Diamagnetism and the Landau bound combined

(a) A particle in the plane has H = Π² + V, where Π = p − A and ħ = 2m = 1. The field curl A is B = 8r² − 2, and V = r⁴/2. Enclose its lowest energy E₀ over all angular momenta.
(b) As in (a), with V = r⁴.

Bounds are rounded outwards (lower ones down, upper ones up). Gaps and percentages come from the rounded numbers as printed.

(a) As [Π₁, Π₂] = iB, Π² − B is a square. By the diamagnetic inequality also Π² ≥ div W − W² for any radial field W, with div W = W′ + W/r. Mixing them in shares θ and 1 − θ gives H ≥ U = V + θB + (1 − θ)(div W − W²).

θ = 1 has U = r⁴/2 + 8r² − 2, and so E₀ ≥ −2.

θ = 0 with W = 3r²/10 + 4r/5 has
  U = r⁴/2 + (−9r⁴/100 − 12r³/25 − 16r²/25 + 9r/10 + 8/5) = 41r⁴/100 − 12r³/25 − 16r²/25 + 9r/10 + 8/5
  U − 8/5 = 41r⁴/100 − 12r³/25 − 16r²/25 + 9r/10 = (41/100)r²(r − 3/2)² + (3/4)r(r − 25/24)² + 331r/3840 ≥ 0
so E₀ ≥ 8/5 = 1.6.

θ = 1/4 with W = r²/4 + 7r/4 has
  U = r⁴/2 + (1/4)(8r² − 2) + (3/4)(−r⁴/16 − 7r³/8 − 49r²/16 + 3r/4 + 7/2) = 29r⁴/64 − 21r³/32 − 19r²/64 + 9r/16 + 17/8
  U − 17/8 = 29r⁴/64 − 21r³/32 − 19r²/64 + 9r/16 = (29/64)r²(r − 1)² + (1/4)r(r − 3/2)² ≥ 0
so E₀ ≥ 17/8 > 2.12.

Upper bound. Take A azimuthal, of size 2r³ − r. Radial states see the potential 4r⁶ − 7r⁴/2 + r². Take ψ = (1 + 2r²)φ with φ = e^(−2r²), so that ψ′/φ = −8r³. Averaging over the normalized φ², ⟨rⁿ⁺²⟩/⟨rⁿ⟩ = (n + 2)/8, so ⟨r²⟩ = 1/4, ⟨r⁴⟩ = 1/8, ⟨r⁶⟩ = 3/32, ⟨r⁸⟩ = 3/32 and ⟨r¹⁰⟩ = 15/128. Then
  norm = ⟨4r⁴ + 4r² + 1⟩ = 1/2 + 1 + 1 = 5/2
  kinetic = ⟨64r⁶⟩ = 6
  potential = ⟨16r¹⁰ + 2r⁸ − 6r⁶ + r⁴/2 + r²⟩ = 15/8 + 3/16 − 9/16 + 1/16 + 1/4 = 29/16
and E₀ ≤ (6 + 29/16)/(5/2) = 25/8 < 3.13.

So 2.12 ≤ E₀ ≤ 3.13, a gap of 35% of ⟨Π²⟩ (2.89). Numerically (uncertified) E₀ ≈ 3.066. On the same scale the lower bounds −2.00, 1.60 and 2.12 miss it by 175%, 51% and 33%, and the upper by 2.2%.

(b) θ = 1 has U = r⁴ + 8r² − 2, and so E₀ ≥ −2.

θ = 0 with W = r²/4 + 9r/8 has
  U = r⁴ + (−r⁴/16 − 9r³/16 − 81r²/64 + 3r/4 + 9/4) = 15r⁴/16 − 9r³/16 − 81r²/64 + 3r/4 + 9/4
  U − 33/16 = 15r⁴/16 − 9r³/16 − 81r²/64 + 3r/4 + 3/16 = r(r − 1)²(15r/16 + 21/16) + (27/64)(r − 2/3)² ≥ 0
so E₀ ≥ 33/16 > 2.06.

θ = 1/4 with W = r²/6 + 2r has
  U = r⁴ + (1/4)(8r² − 2) + (3/4)(−r⁴/36 − 2r³/3 − 4r² + r/2 + 4) = 47r⁴/48 − r³/2 − r² + 3r/8 + 5/2
  U − 57/25 = 47r⁴/48 − r³/2 − r² + 3r/8 + 11/50 = r(r − 5/6)²(47r/48 + 163/144) + (119/576)(r − 1)² + 11r/5184 + 193/14400 ≥ 0
so E₀ ≥ 57/25 = 2.28.

Upper bound. Take A azimuthal, of size 2r³ − r. Radial states see the potential 4r⁶ − 3r⁴ + r². Take ψ = (1 + 2r²)φ with φ = e^(−2r²), so that ψ′/φ = −8r³. Averaging over the normalized φ², ⟨rⁿ⁺²⟩/⟨rⁿ⟩ = (n + 2)/8, so ⟨r²⟩ = 1/4, ⟨r⁴⟩ = 1/8, ⟨r⁶⟩ = 3/32, ⟨r⁸⟩ = 3/32 and ⟨r¹⁰⟩ = 15/128. Then
  norm = ⟨4r⁴ + 4r² + 1⟩ = 1/2 + 1 + 1 = 5/2
  kinetic = ⟨64r⁶⟩ = 6
  potential = ⟨16r¹⁰ + 4r⁸ − 4r⁶ + r⁴ + r²⟩ = 15/8 + 3/8 − 3/8 + 1/8 + 1/4 = 9/4
and E₀ ≤ (6 + 9/4)/(5/2) = 33/10 = 3.3.

So 2.28 ≤ E₀ ≤ 3.30, a gap of 35% of ⟨Π²⟩ (2.91). Numerically (uncertified) E₀ ≈ 3.235. On the same scale the lower bounds −2.00, 2.06 and 2.28 miss it by 180%, 40% and 33%, and the upper by 2.2%.